The magnetization curve of the spin-(1, ½) Heisenberg ladder with unequal legs

Each cell n ∈ ℤ has spins aₙ and bₙ of lengths 1 and ½ (ħ = 1), and

H = H₀ − h Sᶻ_total, with H₀ = Σₙ [aₙ·aₙ₊₁ + 0.5 bₙ·bₙ₊₁ − aₙ·bₙ].

Bound M, the ground state's Sᶻ per cell, for h ≥ 0.

Bounds on energies, M and h are rounded outwards (lower ones down, upper ones up). Widths come from the printed bounds.

Let e(h) be the ground-state energy per cell. At h = 2.4, the translates of

K = 0.5 a₁·a₂ + 0.5 a₂·a₃ + 0.5 b₁·b₂ − 0.5 a₁·b₁ − 0.5 a₂·b₂ − 0.5 aᶻ₁ − 1.3 aᶻ₂ − 0.6 aᶻ₃ − 1.2 bᶻ₁ − 1.2 bᶻ₂

add up to H. The lowest sectors of K begin at −3.127 for total Sᶻ = 1 (22 states), −3.393 for 2 (13), −3.3985 for 3 (5) and −2.975 for 4 (1). So e(2.4) ≥ −3.399.

Below, L ≤ e comes in the same way from clusters of up to nine spins, with optimized weights. These are separate certificates, which are not printed, and L(2.4) = −3.346 improves on the bound from K. A matrix-product state with ⟨H₀⟩ ≤ ε and magnetization m (both rounded safely) gives e ≤ U = ε − hm, rounded up. Reversing all spins shows that M ≥ 0 for h > 0. A ground state at h is a trial state at h′, so (h′ − h)M ≤ U(h) − L(h′), and the best h′ on each side gives the last column. A cluster certificate proves M = 1.5 for h > 3.638.

h | ε | m | U | L | proved M
0 | −1.9851 | 0 | −1.9851 | −2.044 | within ±0.22
0.3 | −1.9667 | 0.1088 | −1.9993 | −2.061 | 0 to 0.36
0.6 | −1.8978 | 0.2608 | −2.0542 | −2.117 | 0.01 to 0.51
0.9 | −1.7752 | 0.4241 | −2.1568 | −2.214 | 0.15 to 0.67
1.2 | −1.6059 | 0.5856 | −2.3086 | −2.358 | 0.31 to 0.80
1.5 | −1.4153 | 0.7273 | −2.5062 | −2.556 | 0.49 to 0.92
1.8 | −1.2218 | 0.8449 | −2.7426 | −2.787 | 0.64 to 1.01
2.1 | −1.021 | 0.948 | −3.0118 | −3.053 | 0.75 to 1.11
2.4 | −0.8059 | 1.0436 | −3.3105 | −3.346 | 0.87 to 1.17
2.7 | −0.5776 | 1.1332 | −3.6372 | −3.673 | 0.97 to 1.25
3 | −0.3377 | 1.2174 | −3.9899 | −4.012 | 1.07 to 1.33
3.3 | −0.0626 | 1.3047 | −4.3681 | −4.393 | 1.18 to 1.39
3.6 | 0.3988 | 1.4375 | −4.7762 | −4.7826 | 1.27 to 1.496
3.9 | 0.625 | 1.5 | −5.225 | −5.225 | 1.5

The trial magnetization rises at every step of this grid until it saturates.

At h = 1.8, the rows 1.2 and 2.4 give (−2.358 + 2.7426)/0.6 ≤ M ≤ (−2.7426 + 3.346)/0.6. That interval depends on the cluster (a run of sites in the order a₁, b₁, a₂, …) as follows. The row a₁…a₃ beats the −3.399 of K on the same cluster, because K has simple weights in place of the optimal ones.

best of up to three clusters of each length, by the sum of both L | L(1.2) | L(2.4) | M(1.8) | width, as a part of saturation | time
a₁…b₂ | −2.717 | −3.594 | 0.04 to 1.42 | 92% | 0.06 s
a₁…a₃ | −2.461 | −3.396 | 0.46 to 1.09 | 42% | 0.07 s
a₁…b₃ | −2.452 | −3.392 | 0.48 to 1.09 | 41% | 0.1 s
a₁…a₄ | −2.387 | −3.374 | 0.59 to 1.06 | 31% | 0.5 s
a₁…b₄ | −2.385 | −3.373 | 0.59 to 1.06 | 31% | 0.7 s
first table (up to 9 spins) | −2.358 | −3.346 | 0.64 to 1.01 | 25% | 4 s

The rounded table can't prove an exactly flat plateau, but it limits how wide one can be. A state of magnetization M has ⟨H₀⟩ ≥ L + hM for every row of the first table. To be a ground state it must lie at or below every trial energy, which is possible only between the fields listed here for chosen values of M.

M | ⟨H₀⟩ ≥ | lowest h | highest h
0 | −2.044 | 0 | (−1.8978 + 2.044)/0.2608 ≤ 0.57
1/2 | −1.758 | (−1.758 + 1.8978)/(0.5 − 0.2608) ≥ 0.58 | (−1.4153 + 1.758)/(0.7273 − 0.5) ≤ 1.51
1 | −0.946 | (−0.946 + 1.2218)/(1 − 0.8449) ≥ 1.77 | (−0.5776 + 0.946)/(1.1332 − 1) ≤ 2.77